Contact wells on a network of wires

(a) A network has the vertices A, B, C, D, wires of lengths AB = 1, AC = 1, BD = 2 and CD = 1, and two infinite leads at A and one infinite lead at B. A continuous ψ on it has the energy ∫ψ′² − Σgᵢψ(i)², with g = (1/2, 2, −1/2, 1) at the vertices. Enclose the lowest energy E₀.
(b) As in (a), with g = (1/2, 2, −3/2, 1).

Bounds are rounded outwards (lower ones down, upper ones up). Gaps and percentages come from the rounded numbers as printed.

(a) At fixed values v on the wells, the least ∫(ψ′² + κ²ψ²) is κv·Mv. A stretch of length L adds coth κL to M's diagonal at both ends and −1/sinh κL between them, and a half-line adds 1. So E₀ ≥ −κ² exactly when κM − diag g ≥ 0, and as no off-diagonal entry is positive it is enough that κ(Mv)ᵢ ≥ gᵢvᵢ for one positive v. Rational e^κ makes M rational.

κ = ln 3 gives (coth, 1/sinh) = (5/4, 3/4) for L = 1 and (41/40, 9/40) for L = 2. With v = (1, 1, 1, 1),
  3 ln 3 ≥ 1/2, as (Mv)₁ = 9/2 − 3/4 − 3/4 = 3
  (23/10) ln 3 ≥ 2, as (Mv)₂ = −3/4 + 131/40 − 9/40 = 23/10
  ln 3 ≥ −1/2, as (Mv)₃ = −3/4 + 5/2 − 3/4 = 1
  (13/10) ln 3 ≥ 1, as (Mv)₄ = −9/40 − 3/4 + 91/40 = 13/10
so E₀ ≥ −ln²3 > −1.207.

κ = ln(11/5) gives (coth, 1/sinh) = (73/48, 55/48) for L = 1 and (7633/7008, 3025/7008) for L = 2. With v = (1, 2, 1, 2),
  (77/48) ln(11/5) ≥ 1/2, as (Mv)₁ = 121/24 − 55/24 − 55/48 = 77/48
  (18259/3504) ln(11/5) ≥ 4, as (Mv)₂ = −55/48 + 8433/1168 − 3025/3504 = 18259/3504
  −(19/48) ln(11/5) ≥ −1/2, as (Mv)₃ = −55/48 + 73/24 − 55/24 = −19/48
  (11251/3504) ln(11/5) ≥ 2, as (Mv)₄ = −3025/3504 − 55/48 + 6097/1168 = 11251/3504
so E₀ ≥ −ln²(11/5) > −0.622.

κ = ln 2 gives (coth, 1/sinh) = (5/3, 4/3) for L = 1 and (17/15, 8/15) for L = 2. Then v = (1, 3, 1, 2) has Mv = (0, 9, −2/3, 8/3), and κv·Mv = (27 − 2/3 + 16/3) ln 2 < 1/2 + 18 − 1/2 + 4 = Σgv². So E₀ ≤ −ln²2 < −0.480.

So −0.622 ≤ E₀ ≤ −0.480, a gap of 29% of |E₀|. Numerically (uncertified) E₀ ≈ −0.4874. On the same scale the lower bounds −1.207 and −0.622 miss it by 148% and 28%, and the upper by 1.5%.

(b) κ = ln 3 gives (coth, 1/sinh) = (5/4, 3/4) for L = 1 and (41/40, 9/40) for L = 2. With v = (1, 1, 1, 1),
  3 ln 3 ≥ 1/2, as (Mv)₁ = 9/2 − 3/4 − 3/4 = 3
  (23/10) ln 3 ≥ 2, as (Mv)₂ = −3/4 + 131/40 − 9/40 = 23/10
  ln 3 ≥ −3/2, as (Mv)₃ = −3/4 + 5/2 − 3/4 = 1
  (13/10) ln 3 ≥ 1, as (Mv)₄ = −9/40 − 3/4 + 91/40 = 13/10
so E₀ ≥ −ln²3 > −1.207.

κ = ln 2 gives (coth, 1/sinh) = (5/3, 4/3) for L = 1 and (17/15, 8/15) for L = 2. With v = (4, 10, 3, 7),
  4 ln 2 ≥ 2, as (Mv)₁ = 64/3 − 40/3 − 4 = 4
  (434/15) ln 2 ≥ 20, as (Mv)₂ = −16/3 + 38 − 56/15 = 434/15
  −(14/3) ln 2 ≥ −9/2, as (Mv)₃ = −16/3 + 10 − 28/3 = −14/3
  (154/15) ln 2 ≥ 7, as (Mv)₄ = −16/3 − 4 + 98/5 = 154/15
so E₀ ≥ −ln²2 > −0.481.

κ = ln(9/5) gives (coth, 1/sinh) = (53/28, 45/28) for L = 1 and (3593/2968, 2025/2968) for L = 2. Then v = (1, 2, 0, 1) has Mv = (18/7, 2509/424, −45/14, 5161/2968), and κv·Mv = (18/7 + 2509/212 + 5161/2968) ln(9/5) < 1/2 + 8 + 1 = Σgv². So E₀ ≤ −ln²(9/5) < −0.345.

So −0.481 ≤ E₀ ≤ −0.345, a gap of 30% of |E₀|. Numerically (uncertified) E₀ ≈ −0.4545. On the same scale the lower bounds −1.207 and −0.481 miss it by 166% and 5.8%, and the upper by 24%.